Lower bounds from smaller clusters, for charges (+3, +3, −2, −4) of masses (5, 1.5, 1, 1) in a plane

Four point charges move in a continuous plane, with H = Σ pᵢ²/2mᵢ + Σᵢ<ⱼ qᵢqⱼ/rᵢⱼ and ħ = 1. Particles 1 to 4 have charges +3, +3, −2, −4 and masses 5, 1.5, 1, 1. E is the bottom of the spectrum, at zero total momentum. Labels such as 13 name groups of particles. Bound E by splitting H.

Bounds are rounded outwards (lower ones down, upper ones up), with each ν in the sums over pairs rounded down. Gaps, and percentages of them, come from the printed numbers.

If H is split into pieces, E is at least the sum of their ground energies. An attraction −g/r with kinetic energy νk²/2, where the momentum k is conjugate to the separation, has the ground energy −2g²/ν. An isolated pair has ν = 1/mᵢ + 1/mⱼ:
attracting pairs | g | ν | energy alone
13 | 6 | 1.2 | −60
14 | 12 | 1.2 | −240
23 | 6 | 5/3 | −43.2
24 | 12 | 5/3 | −172.8

Drop the repulsions (12, 34) and divide each particle's kinetic energy equally among its attractions. Rounded down, the pairs get ν₁₃ = ν₁₄ = 0.6; ν₂₃ = ν₂₄ = 5/6, so E ≥ −2[36/0.6 + 144/0.6 + 36/(5/6) + 144/(5/6)] = −1032.0. Better, particle 1 gives all to 14; 2 gives all to 24; 3 gives 0.5 to 13 and 0.5 to 23; 4 gives 0.73 to 14 and 0.27 to 24. Then ν₁₃ = ν₂₃ = 0.5; ν₁₄ = 0.93; ν₂₄ = 0.9366, and E ≥ −2[2 × 36/0.5 + 144/0.93 + 144/0.9366] ≥ −905.2.

At zero total momentum p₁ can be eliminated, and any combination Σcₙpₙ with cⱼ − cᵢ = 1 (and c₁ = 0) is conjugate to the separation of i and j. A semidefinite program picks
k₁₃ = 0.21p₂ + p₃ + 0.1p₄, ν₁₃ = 0.759
k₁₄ = 0.44p₂ + 0.23p₃ + p₄, ν₁₄ = 1.017
k₂₃ = −0.36p₂ + 0.64p₃ − 0.08p₄, ν₂₃ = 0.839
k₂₄ = −0.64p₂ − 0.16p₃ + 0.36p₄, ν₂₄ = 1.268
To three decimals, Σνk² is 0.858p₂² + 1.189p₃² + 1.194p₄² + 0.398p₂·p₃ + 0.391p₂·p₄ + 0.388p₃·p₄, and twice the kinetic energy is 0.867p₂² + 1.2p₃² + 1.2p₄² + 0.4p₂·p₃ + 0.4p₂·p₄ + 0.4p₃·p₄. Unrounded, the latter minus the former is positive semidefinite. So E ≥ −2[36/0.759 + 144/1.017 + 36/0.839 + 144/1.268] ≥ −691.0.

A triple can also keep part of a repulsion. Each takes a positive part of the kinetic form, which fixes its three ν (rounded here, with their shares of the isolated values; the rest of each is spent in triples that lack that pair). Its energy is at least inf (hφ)/φ for its Hamiltonian h and any φ > 0 (Barta). Here log φ is a polynomial of 255 terms in compactified distances, and Bernstein expansions verify the infimum. With optimized shares:
134: potential −5.7/r₁₃ − 3.36/r₁₄ + 4.96/r₃₄, with ν₁₃ = 0.7885 (66%), ν₁₄ = 0.3097 (26%), ν₃₄ = 0.5000 (25%). Its pair 13 alone would have −82.41, and the triple is above −83.97.
234: potential −5.58/r₂₃ − 2.16/r₂₄ + 3.04/r₃₄, with ν₂₃ = 1.1267 (68%), ν₂₄ = 0.3338 (20%), ν₃₄ = 0.3111 (16%). Its pair 23 alone would have −55.27, and the triple is above −56.32.
123: potential −0.3/r₁₃ − 0.42/r₂₃ + 0.09/r₁₂, with ν₁₃ = 0.08782 (7.3%), ν₂₃ = 0.11780 (7.1%), ν₁₂ = 0.00781 (0.90%). Its pair 23 alone would have −2.99, and the triple is above −5.80, by a smaller φ of 107 terms.
124: potential −8.64/r₁₄ − 9.84/r₂₄ + 8.91/r₁₂, with ν₁₄ = 0.8858 (74%), ν₂₄ = 1.2813 (77%), ν₁₂ = 0.3178 (37%). Its pair 14 alone would have −168.5, and the triple is above −201.79, by a smaller φ of 107 terms.
So E ≥ −83.97 − 56.32 − 5.80 − 201.79 ≥ −347.9.

From above, 200 correlated Gaussians give E ≤ −313.1, in ball arithmetic. Relative to that energy:
pieces | E ≥ | gap | seconds
pairs, equal shares | −1032.0 | 230% | –
pairs, tuned shares | −905.2 | 189% | –
pairs, mixed momenta | −691.0 | 121% | 0.04
triples | −347.9 | 11% | 300
Thus −347.9 ≤ E ≤ −313.1, from the row for triples. Triples close 91% of the gap that pairs leave.

The rest is uncertified. The triples' own trial energies add up to −339.4, so up to about 24% of their gap comes from bounding them, and the rest from the splitting. With the repulsions dropped, the best triples would give about −656. In the Gaussian state the repulsion is 122 (12) and 79.4 (34), or 53% of the pairs' gap of 377.9. Each triple's mean in that state exceeds its bound. The last column is the loss, relative to |E|, of the best splitting without that triple and its copies.
triple | mean | excess, over all copies | loss without it
134 | −72.89 | 11.08 | 9.0%
234 | −46.46 | 9.86 | 5.7%
123 | −4.66 | 1.14 | under 0.5%
124 | −189.10 | 12.69 | 50%

The relaxations' optimal ⟨1/r⟩, beside the Gaussian state's:
pairs | coupling | pairs' optimum | triples' optimum | Gaussians
12 | +9 | dropped | 12 | 13.5
13 | −6 | 31.6 | 17 | 12.5
14 | −12 | 47.2 | 34 | 35.8
23 | −6 | 28.6 | 17 | 13.1
24 | −12 | 37.9 | 21 | 20.3
34 | +8 | dropped | 9.1 | 9.93